Be³⁺ in a spherical cavity with a screening cloud and a Robin wall: local-energy bounds

In atomic units, H = −½∇² − 4/r + 2.25 − 0.1875r² acts in the 3D continuum region r < 2, with ∂ψ/∂r = −0.25ψ at r = 2. The terms after the first two are the potential of a uniform cloud of charge −3 that fills the ball. Bound E, the lowest level with ℓ = 1, from both sides. Levels are counted within that sector.

Bounds are rounded outwards (lower ones down, upper ones up). Gaps come from the printed numbers.

Put r = 2x and write the radial function as r f(x). On 0 < x < 1,
  Hf = [−x f″ − 4f′ − (16 − 18x + 6x³)f]/(8x).
The boundary condition is f′(1) = −(3/2)f(1). If f > 0 inside, E lies between the extremes of the local energy e = Hf/f (Barta). For e to stay finite, f needs f′(0) = −4f(0) (the cusp).

For f = a₀ + a₁x + a₂x² that means 4a₀ + a₁ = 0 and 3a₀ + 5a₁ + 7a₂ = 0, so f = 7 − 28x + 17x². It has a zero between 0 and 1/2, since f(1/2) = −11/4, and gives no bound.

Degree 5 allows:
  f = 29 − 116x + 231x² − 253x³ + 145x⁴ − 34x⁵,
  f′ = −116 + 462x − 759x² + 580x³ − 170x⁴,
  f″ = 462 − 1518x + 1740x² − 680x³,
  8x·Hf = 68x − 1230x² + 3972x³ − 4818x⁴ + 1768x⁵ + 906x⁶ − 870x⁷ + 204x⁸,
  e = (34 − 615x + 1986x² − 2409x³ + 884x⁴ + 453x⁵ − 435x⁶ + 102x⁷)/(116 − 464x + 924x² − 1012x³ + 580x⁴ − 136x⁵).
Expand both polynomials in x^j(1 − x)^(7 − j):
j | numerator | denominator | ratio
0 | 34 | 116 | 0.29
1 | −377 | 348 | −1.08
2 | −990 | 576 | −1.72
3 | −514 | 708 | −0.73
4 | −2 | 552 | −0.004
5 | 0 | 248 | 0.00
6 | −35 | 68 | −0.51
7 | 0 | 8 | 0.00
The denominators are positive, so f has no other zero and e is a weighted mean of the ratios. Rows 2 and 0, rounded outwards, prove −1.72 ≤ E ≤ 0.30. Subdivision sharpens that to −0.85 ≤ E ≤ 0.30, with e least near x = 0.38.

Degree 7 does better:
  f = 38 − 152x + 322x² − 449x³ + 434x⁴ − 281x⁵ + 109x⁶ − 19x⁷,
  f′ = −152 + 644x − 1347x² + 1736x³ − 1405x⁴ + 654x⁵ − 133x⁶,
  f″ = 644 − 2694x + 5208x² − 5620x³ + 3270x⁴ − 798x⁵,
  8x·Hf = −104x + 194x² + 600x³ − 2874x⁴ + 4490x⁵ − 2778x⁶ − 338x⁷ + 1344x⁸ − 654x⁹ + 114x¹⁰,
  e = (−52 + 97x + 300x² − 1437x³ + 2245x⁴ − 1389x⁵ − 169x⁶ + 672x⁷ − 327x⁸ + 57x⁹)/(152 − 608x + 1288x² − 1796x³ + 1736x⁴ − 1124x⁵ + 436x⁶ − 76x⁷).
Expand both polynomials in x^j(1 − x)^(9 − j):
j | numerator | denominator | ratio
0 | −52 | 152 | −0.342
1 | −371 | 760 | −0.488
2 | −796 | 1896 | −0.420
3 | −989 | 2964 | −0.334
4 | −1197 | 3112 | −0.385
5 | −981 | 2288 | −0.429
6 | −451 | 1180 | −0.382
7 | −130 | 404 | −0.322
8 | −35 | 84 | −0.417
9 | −3 | 8 | −0.375
Rows 1 and 7, rounded outwards, prove −0.489 ≤ E ≤ −0.321. Subdivision sharpens that to −0.414 ≤ E ≤ −0.342, with e least near x = 0.22.

The next level in the sector is Δ ≈ 2.34 higher. Polynomials fitted to flatten e about a numerical solution's energy, checked exactly, give:
degree | lower | upper | gap/Δ | seconds
4 | −1.8 | 0.9 | 1.2 | 0.007
6 | −0.45 | −0.31 | 0.060 | 0.009
8 | −0.3874 | −0.3848 | 0.0011 | 0.01
10 | −0.386110 | −0.386093 | 7.3e-6 | 0.03
13 | −0.386101312 | −0.386101273 | 1.7e-8 | 0.03

At E ≈ −0.3861 the eigenfunction's series begins 1 − 4x + 8.51x² − 12.2x³ + 13.2x⁴ − 11.1x⁵, and f/38 begins 1 − 4x + 8.47x² − 11.8x³ + 11.4x⁴ − 7.39x⁵. The printed f of degree 7 has ⟨r⟩ ≈ 1.354, against 1.351 for the eigenfunction (both uncertified). Its bounds are 0.031 Δ apart, while its mean energy is only 1.3e-5 Δ above E (from unrounded values).

The sector's lowest level of H + gr² is concave in g, with slope ⟨r²⟩. Local-energy bounds put it above −0.366075 at g = 0.01, above −0.406227 at g = −0.01 and below −0.386101 at g = 0. The two chords give 2.002 ≤ ⟨r²⟩ ≤ 2.013.